Exact dimer ground states of a spin-½ chain with two dimers per cell

Each cell n ∈ ℤ has spins aₙ, bₙ, cₙ and dₙ of length ½ (ħ = 1), in that order. With Tₙ = aₙ + bₙ and Uₙ = cₙ + dₙ,

H = D + λV, D = Σₙ [0.5 Tₙ² + 0.5 Uₙ²], V = Σₙ [dₙ·Tₙ₊₁ − aₙ₊₁·Tₙ + bₙ·Uₙ].

Singlets on these dimers have energy 0. Bracket the range −λ₋ ≤ λ ≤ λ₊ in which no state is lower.

Bounds are rounded outwards (lower ones down, upper ones up). Percentages come from the printed bounds.

If C is a spin, or a sum of spins, outside a dimer of total spin T, and has length at most ℓ, then −r T²/2 ≤ C·T ≤ ℓ T²/2, with r = 1 for ℓ = ½ and ℓ + 1 otherwise, the triplet being the worst case. H ≥ 0 as long as each dimer's term in D pays for its terms in λV.

For λ > 0, the terms of V, grouped by dimer, obey dₙ₋₁·Tₙ − aₙ₊₁·Tₙ ≥ −(1 + 1/2) Tₙ²/2 and bₙ·Uₙ ≥ −Uₙ²/2, so λ₊ ≥ 2/3. H is also the sum of the translates of

0.08 T₁² + 0.42 T₂² + 0.33 U₁² + 0.17 U₂² + λ[d₁·T₂ − 0.44 a₂·T₁ − 0.56 a₃·T₂ + 0.46 b₁·U₁ + 0.54 b₂·U₂],

which on a₁…a₃ first turns negative at |λ| = 0.8287 for total spin ½, 0.8302 for 3/2, 0.8987 for 5/2 and 1.3966 for 7/2 (and no sooner for any other), so λ₊ ≥ 0.828.

Any state with ⟨λV⟩ < 0 wins once |λ| > ⟨D⟩/|⟨V⟩|. Trial states that gained little or nothing are left out. As a product state that repeats every cell, couple b₁ with c₁ to a singlet, so that ⟨b₁·c₁⟩ = −3/4; likewise d₁ with a₂. Per cell this has ⟨D⟩ = 3/2 and ⟨V⟩ = −3/2, so λ₊ ≤ 1. The best state of a finite run, with singlets elsewhere, gives λ₊ ≤ 0.9796 on a₁…b₃ (total spin 1) and 0.9382 on c₁…b₄ (1). Matrix-product states of bond dimension χ give λ₊ ≤ 1.7891/1.9513 ≤ 0.9169 (χ = 4), 1.7121/1.9167 ≤ 0.8933 (χ = 8), 1.0232/1.1676 ≤ 0.8764 (χ = 16) and 1.0072/1.1509 ≤ 0.8752 (χ = 32). The shares printed above for a₁…a₃ are rounded, so its optimized bound below is higher. Sharing each term among its copies in a cluster, equally or optimally, gives these lower bounds on λ₊:

best cluster tried of each length | equal shares | optimized | short of 0.8752 by | time
a₁…b₂ | 0.772 | 0.782 | 11% | 0.02 s
c₁…a₃ | 0.729 | 0.804 | 8.1% | 0.02 s
a₁…d₂ | 0.706 | 0.813 | 7.1% | 0.03 s
a₁…a₃ | 0.610 | 0.829 | 5.3% | 0.04 s
a₁…b₃ | 0.754 | 0.837 | 4.4% | 0.2 s
d₁…b₄ | 0.687 | 0.839 | 4.1% | 0.6 s
a₁…d₃ | 0.711 | 0.845 | 3.5% | 3 s

So 0.845 ≤ λ₊ ≤ 0.8752. The lower bound comes from the row a₁…d₃, and the upper from the state with χ = 32, by separate certificates that are not printed.

For λ < 0, the terms of −V, grouped by dimer, obey aₙ₊₁·Tₙ − dₙ₋₁·Tₙ ≥ −(1 + 1/2) Tₙ²/2 and −bₙ·Uₙ ≥ −(1/2) Uₙ²/2, so λ₋ ≥ 2/3. H is also the sum of the translates of

0.375 T₁² + 0.125 T₂² + 0.5 U₁² + λ[d₁·T₂ − a₂·T₁ + b₁·U₁],

which on a₁…b₂ first turns negative at |λ| = 0.8351 for total spin 0, 0.7887 for 1, 1.1209 for 2 and 4.0000 for 3, so λ₋ ≥ 0.788.

As a product state that repeats every cell, couple b₁ with a₂ to a singlet, so that ⟨b₁·a₂⟩ = −3/4; likewise c₁ with d₁. Per cell this has ⟨D⟩ = 3/4 and ⟨V⟩ = 3/4, so λ₋ ≤ 1. Finite runs give λ₋ ≤ 0.9916 on c₁…b₄ (total spin 1). Matrix-product states give λ₋ ≤ 0.9486/1.0278 ≤ 0.923 (χ = 4), 0.83016/0.96028 ≤ 0.8645 (χ = 8) and 0.79571/0.92231 ≤ 0.8628 (χ = 16). Clusters give these lower bounds on λ₋:

best cluster tried of each length | equal shares | optimized | short of 0.8628 by | time
a₁…b₂ | 0.713 | 0.788 | 8.7% | 0.02 s
d₁…b₃ | 0.622 | 0.792 | 8.2% | 0.03 s
c₁…b₃ | 0.682 | 0.799 | 7.4% | 0.04 s
a₁…a₃ | 0.631 | 0.809 | 6.2% | 0.07 s
a₁…b₃ | 0.7589 | 0.826 | 4.3% | 0.2 s
d₁…b₄ | 0.683 | 0.826 | 4.3% | 0.6 s
c₁…b₄ | 0.735 | 0.828 | 4.0% | 3 s

So 0.828 ≤ λ₋ ≤ 0.8628. The lower bound comes from the row c₁…b₄, and the upper from the state with χ = 16, by separate certificates that are not printed.